Bottom of the lowest band, from local energies, in a rectangular lattice with plane group pg

A particle in the infinite continuum has H = −∇² + V, where

V = 1.5 C₁ + 2.5 C₂ + C₃
C₁ = cos x
C₂ = sin x cos y
C₃ = cos x sin 2y

The coordinates are the phases bᵢ·r of the cell's reciprocal basis, so ∇² = ∂x² + 0.5∂y², with energies in units of ħ²b₁²/2m. Reciprocal vectors G = (h, j) have integer entries, and |G|² = h² + 0.5j². Bound the least energy E₀, which is measured from V's mean.

Bounds are rounded outwards (lower ones down, upper ones up). Percentages come from the printed numbers.

Term by term V ≥ −(1.5×1 + 2.5×1 + 1×1) = −5, and subdividing the cell proves V ≥ v = −3.21. To improve on E₀ ≥ −3.21, write H = (∇ + ∇S)†·(∇ + ∇S) + ε, with S real and periodic. Here ε = V + ∇²S − |∇S|² is the local energy of exp(−S). The first term is nonnegative and annihilates exp(−S), so min ε ≤ E₀ ≤ max ε (Barta).

Build S from C₁, C₂ and C₃. Each symmetrized wave C below has −∇²C = tC, so its coefficient in ∇Cᵢ·∇Cⱼ is that in CᵢCⱼ times (tᵢ + tⱼ − t)/2.

wave | t | size at most
C₁ | 1 | 1
C₂ | 1.5 | 1
C₃ | 3 | 1
C₄ = cos 2y | 2 | 1
C₅ = sin 2y | 2 | 1
C₆ = cos 2x | 4 | 1
C₇ = sin 2x sin y | 4.5 | 1
C₈ = sin 2x cos y | 4.5 | 1
C₉ = cos 2x cos 2y | 6 | 1
C₁₀ = cos 2x sin 2y | 6 | 1
C₁₁ = cos 4y | 8 | 1
C₁₂ = sin 2x sin 3y | 8.5 | 1
C₁₃ = cos 2x cos 4y | 12 | 1

C₁² = 1/2 + (1/2) C₆, so |∇C₁|² = 1/2 − (1/2) C₆
C₁C₂ = (1/2) C₈, so ∇C₁·∇C₂ = −(1/2) C₈
C₁C₃ = (1/2) C₅ + (1/2) C₁₀, so ∇C₁·∇C₃ = (1/2) C₅ − (1/2) C₁₀
C₂² = 1/4 + (1/4) C₄ − (1/4) C₆ − (1/4) C₉, so |∇C₂|² = 3/8 + (1/8) C₄ + (1/8) C₆ + (3/8) C₉
C₂C₃ = (1/4) C₇ + (1/4) C₁₂, so ∇C₂·∇C₃ = −(1/2) C₁₂
C₃² = 1/4 + (1/4) C₆ − (1/4) C₁₁ − (1/4) C₁₃, so |∇C₃|² = 3/4 + (1/4) C₆ + (1/4) C₁₁ + (3/4) C₁₃

For S = s₁C₁ + s₂C₂ + s₃C₃, ε has mean −0.5 s₁² − 0.375 s₂² − 0.75 s₃², and its terms include C₁ times 1.5 − s₁, C₂ times 2.5 − 1.5 s₂ and C₃ times 1 − 3 s₃.

The coefficients 1.5, 5/3 and 1/3 would make ∇²S cancel V. Tuned for a term-by-term estimate, S = 0.58 C₂ + 0.33 C₃ gives
ε = −0.207825 + 1.5 C₁ + 1.63 C₂ + 0.01 C₃ − 0.04205 C₄ − 0.069275 C₆ − 0.12615 C₉ − 0.027225 C₁₁ + 0.1914 C₁₂ − 0.081675 C₁₃.
The waves add up to at most 3.678 in size, so E₀ ≥ −3.89, which is no better than v.

Tuned for the true minimum, S = 0.54 C₁ + 0.78 C₂ + 0.23 C₃ gives
ε = −0.413625 + 0.96 C₁ + 1.33 C₂ + 0.31 C₃ − 0.07605 C₄ − 0.1242 C₅ + 0.056525 C₆ + 0.4212 C₈ − 0.22815 C₉ + 0.1242 C₁₀ − 0.013225 C₁₁ + 0.1794 C₁₂ − 0.039675 C₁₃.
Subdivision proves −1.79 ≤ ε ≤ 1.8 everywhere.

Since min ε is concave in S, it can be maximized numerically, and then proved by subdivision. The listed waves join S in order of their terms' sizes in the last ε above. The shortfall is measured from the upper end of −1.3611 ≤ E₀ ≤ −1.3610, which Ritz's method and a Schur complement give in 422 fully symmetric functions (the ground state is positive, so it has that symmetry).

waves in S | rounded coefficients of C₁, C₂, C₃ | E₀ ≥ | relative shortfall | time
C₁, C₂ and C₃ | 0.55, 0.79, 0.22 | −1.79 | 32% | 37 ms
+ C₈, C₉ | 0.67, 1.00, 0.24 | −1.68 | 23% | 39 ms
+ C₅, C₁₀, C₁₂ | 0.82, 1.0, 0.23 | −1.59 | 17% | 57 ms
+ C₄, C₆, C₇, C₁₁, C₁₃ | 0.76, 1.0, 0.23 | −1.49 | 9.5% | 88 ms
+ 13 more from the previous row's ε | 0.86, 1.1, 0.23 | −1.412 | 3.7% | 0.2 s

The dual of the first row minimizes the energy over densities subject only to the uncertainty relation ⟨−∇²⟩ ≥ (1/4) ⟨C₁⟩²/⟨1/2 − (1/2) C₆⟩ and those for other mixtures of C₁, C₂ and C₃. These means are uncertified:

mean of | relaxed density | ground state
C₁ | −0.56 | −0.54
C₂ | −0.47 | −0.42
C₃ | −0.28 | −0.18
−∇² | 0.53 | 0.67

Second-order perturbation theory gives −1.5²×(1/2)/1 − 2.5²×(1/4)/1.5 − 1²×(1/4)/3 ≈ −2.250, which is provably too low, by about 65% of |E₀|.